The hyperfine ground state of an organic triplet with 13 nuclei

A spin 1, S₁, has H = Σ A S₁·I (model values, MHz) with 1 × ¹H (I = 1/2, A = 40), 1 × ¹³C (I = 1/2, A = 1), 2 × ¹H (I = 1/2, A = −2), 1 × ¹³C (I = 1/2, A = −4), 4 × ¹H (I = 1/2, A = −12) and 4 × ¹⁴N (I = 1, A = −24). Bound the lowest energy E₀.

Bounds are rounded outwards (lower ones down, upper ones up), term by term in the sums for δ. Errors come from the printed bounds.

E₀ is at least the sum of the minima of H's parts, and for spins a ≤ b a dot product lies between −a(b+1) and ab. Nucleus by nucleus, E₀ ≥ −40×(1/2)×(1 + 1) − 1×(1/2)×(1 + 1) − 2×2×1×(1/2) − 4×1×(1/2) − 4×12×1×(1/2) − 4×24×1×1 = −165.

Call the groups' total spins S₂ to S₇. A star of bonds has no sign problem, so by Perron–Frobenius the ground state has each at its largest size, K = 1/2 for S₂, 1/2 for S₃, 2×1/2 = 1 for S₄, 1/2 for S₅, 4×1/2 = 2 for S₆ and 4×1 = 4 for S₇. Lieb–Mattis gives its total spin, S = |1/2 + 1/2 − 1 − 1/2 − 2 − 4 − 1| = 15/2. The collinear state gives E₀ ≤ −1×(40×1/2 + 1×1/2 + 2×1 + 4×1/2 + 12×2 + 24×4) = −144.5, and group by group E₀ ≥ −40×(1/2)×(1 + 1) − 1×(1/2)×(1 + 1) − 2×1×1 − 4×1×(1/2) − 12×1×2 − 24×1×4 = −165.

Slice the couplings into nested layers, each with one coupling to a sum of spins S(…):
  39 S₁·S₂ ≥ −39×(1/2)×(1 + 1) = −39
  S₁·S(2,3) ≥ −1×1×(1 + 1) = −2
  −2 S₁·S₄ ≥ −2×1×1 = −2
  −4 S₁·S₅ ≥ −4×1×(1/2) = −2
  −12 S₁·S₆ ≥ −12×1×2 = −24
  −24 S₁·S₇ ≥ −24×1×4 = −96
So E₀ ≥ −165.

The negative couplings give at least −124, and the positive ones can be treated another way. Split S₁ into 2 spins 1/2, and minimize each alone. For spin 1/2 and A > 0 the ground state has every group up and the central spin down, mixed with single flip-flops. Its energy is −ΣAK/2 − δ, where the secular equation reads δ = Σ A²K/(2ΣAK + 2δ − A). Here 2ΣAK = 41 and A²K = 40²×1/2 = 800, 1²×1/2 = 0.5. The right side falls with δ, so upper and lower bounds alternate, starting from half the largest A:
  δ ≤ 20 gives δ ≥ 800/41 + 0.5/80 ≥ 19.51 + 0.006 = 19.516
  δ ≥ 19.516 gives δ ≤ 800/40.032 + 0.5/79.032 ≤ 19.99 + 0.007 = 19.997
  δ ≤ 19.997 gives δ ≥ 800/40.994 + 0.5/79.994 ≥ 19.515 + 0.006 = 19.521
  δ ≥ 19.521 gives δ ≤ 800/40.042 + 0.5/79.042 ≤ 19.98 + 0.007 = 19.987
So E₀ ≥ −124 − 2×(41/4 + 19.987) = −184.474. That does not improve on the layers.

From above, couple spins of sizes a and b to c (a ⊗ b → c), step by step. In a coupled state Sᵢ acts as gᵢS(X) (projection theorem), with g = 1 at first. Joining X to Y adds the energy G times the product S(X)·S(Y), where G = Σ A gᵢgⱼ over the bonds between them:
  Align S(1,7) to 5: g = 1/5 for spin 1 and 4/5 for spin 4, inner bonds −24×4 = −96.
  Align S(4,5,6) to 7/2: g = 1/7 for spin 1/2, 2/7 for spin 1 and 4/7 for spin 2.
  S(1,7) with S₂, 5 ⊗ 1/2 → 9/2: product (24.75 − 30 − 0.75)/2 = −3, G = 40×(1/5) = 8, energy −24; g scales by (30 − 3)/24.75 = 12/11 and −1/11.
  S(1,2,7) with S(4,5,6), 9/2 ⊗ 7/2 → 8: product (72 − 24.75 − 15.75)/2 = 15.75, G = −2×(12/55)×(2/7) − 4×(1/7)×(12/55) − 12×(12/55)×(4/7) = −96/55, energy −1512/55; g scales by (24.75 + 15.75)/72 = 9/16 and 7/16.
  S(1,2,4,5,6,7) with S₃, 8 ⊗ 1/2 → 15/2: product (63.75 − 72 − 0.75)/2 = −4.5, G = 1×(27/220) = 27/220, energy −243/440.
So E₀ ≤ −96 − 24 − 1512/55 − 243/440 < −148.04, with S = 15/2.

Diagonalizing 25 states certifies −151.585 ≤ E₀ ≤ −151.584 MHz. Measured from the upper end, and relative to the 7.084 that it gains below the collinear state, the errors are 189% for nuclei, 189% for groups, 189% for layers, 464% for δ and 50% for the coupled state. At total Sᶻ = 15/2, ⟨Sᶻ⟩ ≈ 0.935 for S₁, −0.409 for S₂, −0.440 for S₃, 0.996 for S₄, 0.497 for S₅, 1.980 for S₆ and 3.941 for S₇.